Anticommutation bounds for the Kitaev–Γ model on a ring of 6 with one edge capped

With Pauli matrices X, Y, Z on 7 sites, H is the sum of
3XᵢXⱼ − YᵢZⱼ − ZᵢYⱼ on i–j = 1–7, 2–3, 5–6
3YᵢYⱼ − XᵢZⱼ − ZᵢXⱼ on i–j = 1–2, 4–5
3ZᵢZⱼ − XᵢYⱼ − YᵢXⱼ on i–j = 1–6, 2–7, 3–4
Bound its lowest eigenvalue E₀.

Bounds, including those on the stars' eigenvalues, are rounded outwards (lower ones down, upper ones up). Percentages come from the printed bounds.

The 24 terms alone give E₀ ≥ −8×3 − 16×1 = −40. If strings P anticommute in pairs, (Σ cP)² = Σ c². Split H into such groups, and add up their minima:
  3X₁X₇ + 3Y₁Y₂ + 3Z₂Z₇ ≥ −√27
  −Y₁Z₇ − X₁Z₂ + 3Z₁Z₆ ≥ −√11
  −Z₁Y₇ − X₁Y₆ ≥ −√2
  3X₂X₃ + 3Z₃Z₄ ≥ −√18
  −Y₂Z₃ − X₂Y₇ ≥ −√2
  −Z₂Y₃ − Z₁X₂ − Y₂X₇ ≥ −√3
  3X₅X₆ + 3Y₄Y₅ ≥ −√18
  −Y₅Z₆ − X₄Z₅ ≥ −√2
  −Z₅Y₆ − Y₁X₆ ≥ −√2
  −Z₄X₅ − X₃Y₄ ≥ −√2
  −Y₃X₄ ≥ −1
So E₀ ≥ −√27 − √11 − 5×√2 − 2×√18 − √3 − 1 ≥ −26.802.

Halving some terms between two groups does better:
  3X₁X₇ + 1.5Y₁Y₂ + 3Z₁Z₆ ≥ −4.5
  −Y₁Z₇ − 0.5X₁Z₂ − X₂Y₇ ≥ −1.5
  −Z₁Y₇ − 0.5X₁Z₂ − Y₂X₇ ≥ −1.5
  1.5X₂X₃ + 1.5Y₁Y₂ + 1.5Z₂Z₇ ≥ −√6.75
  1.5X₂X₃ + 1.5Z₃Z₄ ≥ −√4.5
  −Y₂Z₃ − Z₁X₂ + 1.5Z₂Z₇ ≥ −√4.25
  −Z₂Y₃ + 1.5Z₃Z₄ ≥ −√3.25
  3X₅X₆ + 3Y₄Y₅ ≥ −√18
  −Y₅Z₆ − X₁Y₆ ≥ −√2
  −Z₅Y₆ − Y₁X₆ ≥ −√2
  −X₄Z₅ − X₃Y₄ ≥ −√2
  −Z₄X₅ − Y₃X₄ ≥ −√2
So E₀ ≥ −4.5 − 2×1.5 − √6.75 − √4.5 − √4.25 − √3.25 − √18 − 4×√2 ≥ −25.984.

Or split H into stars, each with half of each of one site's bonds. Their lowest eigenvalues are at least −3.062 for {1,2} and −2.373 for {3…7}, so E₀ ≥ −17.989.

From above, take a stabilizer state with Z₁Y₇ = Z₁X₂ = X₃Y₄ = +1 and X₂X₃ = Y₄Y₅ = Z₁Z₆ = −1. Then X₂Y₇ = Z₁Y₇·Z₁X₂ = +1 and Y₅Z₆ = X₂X₃·Z₁X₂·Y₄Y₅·Z₁Z₆·X₃Y₄ = −1 (frustrated). The other 16 terms average 0, as each anticommutes with one of these (X₁X₇ with Z₁X₂, Y₁Z₇ with Z₁X₂, Y₂Z₃ with Z₁X₂, Z₂Y₃ with Z₁X₂, X₅X₆ with Y₄Y₅, Z₅Y₆ with Y₄Y₅, Y₁Y₂ with Z₁Y₇, X₁Z₂ with Z₁Y₇, …). So E₀ ≤ −3×3 − 4×1 + 1 = −12.

Diagonalization certifies −15.19612 ≤ E₀ ≤ −15.19611. Relative to that upper bound, the groups are 71% off, the stars 18% and the stabilizer state 21%. A moment bound minimizes ⟨H⟩ requiring only ⟨O†O⟩ ≥ 0, for O in the span of 1 and:
  the 21 single Paulis (105 moments after symmetry): E₀ ≥ −35.929, 136% off
  the 24 terms, knowing only which anticommute (Lovász): E₀ ≥ −25.299, 66% off
  the terms, with their true products (207 moments): E₀ ≥ −17.547, 15% off
  + all strings on a site or bond (802 moments, 0.4 s): E₀ ≥ −16.373, 7.7% off
  + products of touching terms (1734 moments, 2 s): E₀ ≥ −15.531, 2.2% off
  + products of any two terms (3111 moments, 22 s): E₀ ≥ −15.19664, 0.0035% off

Uncertified means of each type of term:
term | Lovász | last relaxation | a ground state
XX | −0.661 | −0.581 | −0.581
YZ | 0.661 | 0.352 | 0.359
ZY | 0.661 | −0.145 | −0.152
YY | −0.546 | −0.519 | −0.521
XZ | 0.546 | 0.026 | 0.027
ZX | 0.546 | 0.164 | 0.156
ZZ | −0.661 | −0.581 | −0.581
XY | 0.661 | 0.214 | 0.215
YX | 0.661 | −0.007 | −0.008